Barta's bound for the XXZ model on a polyhedron of 10 triangles and 5 quadrilaterals

For 12 spins 1/2, H = Σ (−SᵢˣSⱼˣ − SᵢʸSⱼʸ + 2 SᵢᶻSⱼᶻ) over 25 bonds: the path 1–2–…–12, 1–6, 1–8, 2–4, 2–8, 2–9, 3–6, 4–9, 4–10, 5–10, 6–12, 7–11, 8–11, 9–11, 10–12. Bound the lowest energy E with total Sᶻ = 0, and the step from E to the lowest energy with Sᶻ = 1.

Bounds are rounded outwards (lower ones down, upper ones up) unless marked “about”, and the stars' minima are rounded down. Errors and the step's range come from the printed bounds.

Every exchange element is −1/2, though the graph has odd loops, so E ≥ min Hψ/ψ for any ψ > 0 on the 924 configurations with 6 spins down. If a counts antiparallel bonds, ψ = 1 has Hψ/ψ = 12.5 − 1.5a. As a is at most 20 and averages 25×2×6×6/(12×11) = 150/11, −17.5 ≤ E ≤ −7.954.

Take ψ = tᵃ with t = 1.38. Exchanging an antiparallel bond's spins adds −½t^(the change in a) to the diagonal energy. The worst configuration at each a:
a | configurations | down spins of the worst | Hψ/ψ
20 | 2 | {2,4,6,8,10,11} | −7.5 − ½(10t⁻² + 5t⁻⁴ + 5t⁻⁶) ≥ −11.177
18 | 20 | {2,4,6,7,8,10} | −5.5 − ½(t² + 1 + 11t⁻² + 5t⁻⁴) ≥ −10.530
16 | 230 | {1,4,6,7,9,10} | −3.5 − ½(13 + 3t⁻²) ≥ −10.788
14 | 350 | {2,4…8} | −1.5 − ½(2t⁴ + 3t² + 3 + 6t⁻²) ≥ −11.059
12 | 210 | {1,2,4,5,6,7} | 0.5 − ½(3t⁴ + 4t² + 3 + 2t⁻²) ≥ −10.775
10 | 102 | {1,3…7} | 2.5 − ½(t⁶ + 3t⁴ + 4t² + 2) ≥ −11.203
8 | 10 | {1…6} | 4.5 − ½(8t⁴) ≥ −10.007
So E ≥ −11.203. Raising t worsens the row a = 10, and lowering it a = 20. Numerically, those values of a hold 0.33% and 17% of the true state's weight.

For comparison, a star of d bonds with Sᶻ = m has its lowest level at −Δ/4 − ½√((d+1)²/4 + (Δ² − 1)m²) if |m| ≤ (d − 1)/2, where Δ = 2 is the zz coupling. Its polarized states, at Δd/4, lie higher. H is half the sum of the stars of 3 and 5 bonds around every site, with the minima −0.5 − ½√(2² + 3×1²) and −0.5 − ½√(3² + 3×2²), so E ≥ ½(−5×1.823 − 7×2.792) = −14.3295.

The eigenvector certifies −10.16022 ≤ E ≤ −10.16021. Barta's and Rayleigh's bounds, each optimized, with parameters counted after symmetry and errors relative to that upper end:
  tᵃ (1 parameter): −11.182 (10%) and −10.029 (1.3%)
  a factor per bond (4 parameters): −10.722 (5.5%) and −10.093 (0.66%)
  + pairs at distance 2 (8 parameters): −10.500 (3.3%) and −10.118 (0.42%)
  + all pairs (8 parameters): −10.500 (3.3%) and −10.118 (0.42%)
Rayleigh's best t is about 1.476, and at its unrounded value Barta's bound is about −15.1.

With 5 spins down, such functions give [−10.206, −9.799]. So by them alone the step lies between −10.206 + 10.118 = −0.088 and −9.799 + 10.5 = 0.701, which doesn't even show its sign. That sector's eigenvector certifies [−9.83105, −9.83104], and the two eigenvectors narrow the difference to [0.32916, 0.32918].